Exact dimer ground states of a spin-(½, ½, 3/2) chain with one dimer and a lone spin per cell

Each cell n ∈ ℤ has spins aₙ, bₙ and cₙ of lengths ½, ½ and 3/2 (ħ = 1), in that order. With Tₙ = aₙ + bₙ,

H = D + λV, D = Σₙ 0.5 Tₙ², V = Σₙ [bₙ·Tₙ₊₁ + 2 cₙ·Tₙ₊₁ + 2 bₙ₊₁·Tₙ].

Singlets on these dimers have energy 0. Bracket the range −λ₋ ≤ λ ≤ λ₊ in which no state is lower.

Bounds are rounded outwards (lower ones down, upper ones up), but values after ≈ are rounded to the nearest. Percentages come from the printed bounds.

If C is a spin, or a sum of spins, outside a dimer of total spin T, and has length at most ℓ, then −r T²/2 ≤ C·T ≤ ℓ T²/2, with r = 1 for ℓ = ½ and ℓ + 1 otherwise, the triplet being the worst case. H ≥ 0 as long as each dimer's term in D pays for its terms in λV.

For λ > 0, the terms of V, grouped by dimer, obey (bₙ₋₁ + cₙ₋₁ + bₙ₊₁)·Tₙ + (cₙ₋₁ + bₙ₊₁)·Tₙ ≥ −(7/2 + 3) Tₙ²/2, so λ₊ ≥ 2/13.

Any state with ⟨λV⟩ < 0 wins once |λ| > ⟨D⟩/|⟨V⟩|. Trial states that gained little or nothing are left out. As a product state that repeats every two cells, couple c₁ + b₃ (spin 2) with a₂ to total spin 3/2, pointing down, so that ⟨c₁·a₂⟩ = −9/8, ⟨a₂·b₃⟩ = −3/8, ⟨cᶻ₁⟩ = −27/20, ⟨bᶻ₃⟩ = −9/20 and ⟨aᶻ₂⟩ = 3/10; likewise c₂ + b₄ with a₃, pointing up. Per cell this has ⟨D⟩ = 177/200 and ⟨V⟩ = −1983/400, so λ₊ ≤ 118/661 ≈ 0.1785. The best state of a finite run, with singlets and unpolarized lone spins elsewhere, gives λ₊ ≤ 0.1766 on c₁…b₃ (total spin 0), 0.1754 on a₁…b₃ (0) and 0.1701 on c₁…b₄ (3/2). Matrix-product states of bond dimension χ give λ₊ ≤ 0.9345/5.7146 ≤ 0.1636 (χ = 4), 0.8515/5.2790 ≤ 0.1613 (χ = 8) and 0.8408/5.2245 ≤ 0.161 (χ = 16). Sharing each term among its copies in a cluster, equally or optimally, gives these lower bounds on λ₊:

best cluster tried of each length | equal shares | optimized | short of 0.161 by | time
a₁…b₂ | 0.098 | 0.142 | 12% | 0.03 s
c₁…b₃ | 0.145 | 0.146 | 9.3% | 0.04 s
b₁…b₃ | 0.146 | 0.1565 | 2.8% | 0.06 s
a₁…b₃ | 0.116 | 0.1566 | 2.7% | 0.1 s
c₁…b₄ | 0.1515 | 0.1568 | 2.6% | 2 s
b₁…b₄ | 0.1513 | 0.1577 | 2.0% | 9 s

So 0.1577 ≤ λ₊ ≤ 0.161. The lower bound comes from the row b₁…b₄, and the upper from the state with χ = 16, by separate certificates that are not printed.

For λ < 0, the terms of −V, grouped by dimer, obey −(bₙ₋₁ + cₙ₋₁ + bₙ₊₁)·Tₙ − (cₙ₋₁ + bₙ₊₁)·Tₙ ≥ −(5/2 + 2) Tₙ²/2, so λ₋ ≥ 2/9.

As a product state that repeats every cell, point a₁, b₁, c₁ up. Per cell this has ⟨D⟩ = 1 and ⟨V⟩ = 9/2, so λ₋ ≤ 2/9 ≈ 0.2222. So λ₋ = 2/9 exactly.